Handy–Bessis bounds for the double well 0.5x⁸ − 0.1x⁶ + 2x⁴ − x²

A particle on the whole line has H = p² + V, with V = 0.5x⁸ − 0.1x⁶ + 2x⁴ − x² and ħ = 2m = 1. V has local minima of −0.125 at x ≈ ±0.497; a local maximum of 0 at x = 0. Bound the lowest level, E₀.

Bounds, including derived ones, are rounded outwards (lower ones down, upper ones up). Widths come from the printed numbers.

The lowest state has no node, so μₜ = ∫xᵗψ dx are the moments of a positive measure. For a test function h, (H − E)h = R with
  R = −h″ + (0.5x⁸ − 0.1x⁶ + 2x⁴ − x² − E)h.
At E = E₀, ∫Rψ dx = 0. Taking h = xᵗ for even t gives
  0.5μₜ₊₈ − 0.1μₜ₊₆ + 2μₜ₊₄ − μₜ₊₂ − Eμₜ − t(t − 1)μₜ₋₂ = 0
With μ₀ = 1, in terms of E, μ₂, μ₄ and μ₆,
  μ₈ = 2E + 2μ₂ − 4μ₄ + 0.2μ₆
  μ₁₀ = 4 + 0.4E + 0.4μ₂ + 2Eμ₂ + 1.2μ₄ − 3.96μ₆
  μ₁₂ = 0.8 − 7.92E + 16.08μ₂ + 0.4Eμ₂ + 16.24μ₄ + 2Eμ₄ + 0.408μ₆
  μ₁₄ = (−9900 + 510E + 3510μ₂ − 4950Eμ₂ + 31530μ₄ + 250Eμ₄ + 10201μ₆ + 1250Eμ₆)/625
  μ₁₆ = (5100 + 102010E + 12500E² − 194990μ₂ + 15050Eμ₂ − 163970μ₄ − 49750Eμ₄ + 330351μ₆ + 2500Eμ₆)/3125

Their Hankel matrix must be positive. For instance,
  μ₄μ₈ − μ₆² = 2Eμ₄ + 2μ₂μ₄ − 4μ₄² + 0.2μ₄μ₆ − μ₆² ≥ 0
  μ₆μ₁₀ − μ₈² = −4E² − 8Eμ₂ + 16Eμ₄ + 4μ₆ − 0.4Eμ₆ − 4μ₂² + 16μ₂μ₄ − 0.4μ₂μ₆ + 2Eμ₂μ₆ − 16μ₄² + 2.8μ₄μ₆ − 4μ₆² ≥ 0
Where that fails, some h has R > 0, which the integral above forbids at E₀. At E = 0.8,
  h = x⁴ − 6x² + 10
  h″ = 12x² − 12
  R = 0.5x¹² − 3.1x¹⁰ + 7.6x⁸ − 14x⁶ + 25.2x⁴ − 17.2x² + 4
R is positive, with minimum 0.33 at x ≈ ±0.695. As h > 0 too, the local energy E + R/h exceeds E, and E₀ > 0.8 (Barta).
At E = 1.7,
  h = x⁶ − 10x⁴ + 40x² − 49
  h″ = 30x⁴ − 120x² + 80
  R = 0.5x¹⁴ − 5.1x¹² + 23x¹⁰ − 49.5x⁸ + 93.2x⁶ − 151x⁴ + 101x² + 3.3
R is positive, with minimum 3.3 at x = 0. Here h changes sign at x ≈ ±1.44. Kept only where h < 0, so that hR < 0, the test function is a trial state of energy below E, so E₀ < 1.7.
The table has the best bounds found as more moments are used, each with an exactly checked h. Diagonalization guides the search for E. The interval's width is relative to the first excitation energy, E₁ − E₀ ≈ 3.55.

moments up to | largest parity block | E₀ | width | seconds
x⁸ | 3 | ≥ −0.2 | — | 0.02
x¹⁰ | 3 | ≥ −0.2 | — | 0.03
x¹² | 4 | ≥ 0.90 | — | 0.03
x¹⁴ | 4 | [0.99, 1.53] | 0.15 | 0.03
x¹⁶ | 5 | [0.99, 1.225] | 0.066 | 0.03
x²⁰ | 6 | [1.1871, 1.200] | 0.0036 | 0.05
x²⁴ | 7 | [1.1871, 1.1911] | 0.0011 | 0.06
x²⁸ | 8 | [1.19000, 1.19055] | 1.5×10⁻⁴ | 0.08
x³² | 9 | [1.190161, 1.190214] | 1.5×10⁻⁵ | 0.1
x⁴⁰ | 11 | [1.19019074, 1.1901920] | 3.5×10⁻⁷ | 0.1

Any positive factor may multiply both the measure and the test function, which changes the recursion. With moments up to x¹⁶, and factors scaled to the diagonalized state's size:

factor | E₀ | width
exp(−0.4x²) | [1.157, 1.25] | 0.026
exp(−x²) | [1.165, 1.27] | 0.030
exp(−2x²) | [1.11, 1.226] | 0.033
exp(−0.3x⁴) | [1.181, 1.25] | 0.019
exp(−0.7x⁴) | ≤ 1.41 | —
exp(−2x⁴) | ≤ 2.1 | —

With the factor exp(−0.3x⁴),
  R = −h″ + 2.4x³h′ + (0.5x⁸ − 1.54x⁶ + 2x⁴ + 2.6x² − E)h
  0.5μₜ₊₈ − 1.54μₜ₊₆ + 2μₜ₊₄ + 0.2(12t + 13)μₜ₊₂ − Eμₜ − t(t − 1)μₜ₋₂ = 0
At E = 1.18,
  h = x⁸ − 7x⁶ + 22.5x⁴ − 49x² + 83
  h′ = 8x⁷ − 42x⁵ + 90x³ − 98x
  h″ = 56x⁶ − 210x⁴ + 270x² − 98
  R = 0.5x¹⁶ − 5.04x¹⁴ + 24.03x¹² − 51.35x¹⁰ + 41.78x⁸ + 0.94x⁶ − 13.15x⁴ + 3.62x² + 0.06
R is positive, with minimum 0.045 at x ≈ ±0.707. Also h > 0, so E₀ > 1.18.
At E = 1.27,
  h = x⁶ − 5x⁴ + 13x² − 22
  h′ = 6x⁵ − 20x³ + 26x
  h″ = 30x⁴ − 60x² + 26
  R = 0.5x¹⁴ − 4.04x¹² + 16.2x¹⁰ − 24.02x⁸ − 2.39x⁶ + 28.55x⁴ − 13.71x² + 1.94
R is positive, with minimum 0.17 at x ≈ ±0.527. Here h changes sign at x ≈ ±1.76, so E₀ < 1.27.

moments up to | E₀ with this factor | width | seconds
x⁸ | ≥ −0.1 | — | 0.02
x¹⁰ | [−0.1, 2.2] | 0.65 | 0.03
x¹² | [0.97, 2.2] | 0.35 | 0.04
x¹⁴ | [0.97, 1.25] | 0.079 | 0.04
x¹⁶ | [1.181, 1.25] | 0.019 | 0.04
x²⁰ | [1.18983, 1.1911] | 3.6×10⁻⁴ | 0.06
x²⁴ | [1.18992, 1.19029] | 1.0×10⁻⁴ | 0.07
x²⁸ | [1.190160, 1.190200] | 1.1×10⁻⁵ | 0.08
x³² | [1.1901886, 1.1901916] | 8.5×10⁻⁷ | 0.1
x⁴⁰ | [1.19019098, 1.19019100] | 5.6×10⁻⁹ | 0.2

Perturbation theory about the oscillator 4x², whose lowest state is exp(−x²), multiplies that state by 1 + h₁ + h₂ + …, with
  h₁ = (5325x² − 2850x⁴ − 496x⁶ − 240x⁸)/15360
  h₂ = (4111291800x² + 3071676825x⁴ + 613165140x⁶ + 734262060x⁸ + 214253088x¹⁰ + 90628160x¹² + 12940800x¹⁴ + 2016000x¹⁶)/16515072000
Its partial sums, of the terms as rounded, compare with the best bounds on E₀ as follows.

order | energy term | sum | (sum − nearer bound)/(E₁ − E₀)
0 and 1 | 669/512 ≈ 1.307 | 1.307 | 0.033
2 | ≈ −0.498 | 0.809 | −0.11
3 | ≈ 6.198 | 7.007 | 1.6
4 | ≈ −200.487 | −193.480 | −55

Let E* be the lowest level for odd states. With test functions x exp(−0.3x⁴) h,
  R = −h″ + (2.4x³ − 2x⁻¹)h′ + (0.5x⁸ − 1.54x⁶ + 2x⁴ + 5x² − E)h
  0.5μₜ₊₈ − 1.54μₜ₊₆ + 2μₜ₊₄ + 0.2(12t + 25)μₜ₊₂ − Eμₜ − t(t + 1)μₜ₋₂ = 0
  μ₈ = 2E − 10μ₂ − 4μ₄ + 3.08μ₆
  μ₁₀ = (7500 + 3850E − 19250μ₂ + 1250Eμ₂ − 19950μ₄ + 3429μ₆)/625
  μ₁₂ = (577500 + 171450E − 232250μ₂ + 96250Eμ₂ − 1286150μ₄ + 31250Eμ₄ − 384717μ₆)/15625
At E = 4.6,
  h = x⁸ − 7x⁶ + 22x⁴ − 43x² + 55.7
  h′ = 8x⁷ − 42x⁵ + 88x³ − 86x
  h″ = 56x⁶ − 210x⁴ + 264x² − 86
  R = 0.5x¹⁶ − 5.04x¹⁴ + 23.78x¹² − 45.18x¹⁰ − 2.33x⁸ + 109.622x⁶ − 117.2x⁴ + 36.3x² + 1.78
R is positive, with minimum 1.4 at x ≈ ±0.890. Also h > 0, so E* > 4.6.
At E = 4.76,
  h = x¹⁰ − 10x⁸ + 46x⁶ − 125x⁴ + 238x² − 304.9
  h′ = 10x⁹ − 80x⁷ + 276x⁵ − 500x³ + 476x
  h″ = 90x⁸ − 560x⁶ + 1380x⁴ − 1500x² + 476
  R = 0.5x¹⁸ − 6.54x¹⁶ + 40.4x¹⁴ − 124.34x¹² + 156.74x¹⁰ + 61.03x⁸ − 378.414x⁶ + 385.6x⁴ − 157.38x² + 23.324
R is positive, with minimum 0.35 at x ≈ ±1.09. Here h changes sign at x ≈ ±1.89, so E* < 4.76.
Moments up to x⁴⁰ put E* in [4.73756922, 4.73756926], and E* − E₀ in [3.54737822, 3.54737828].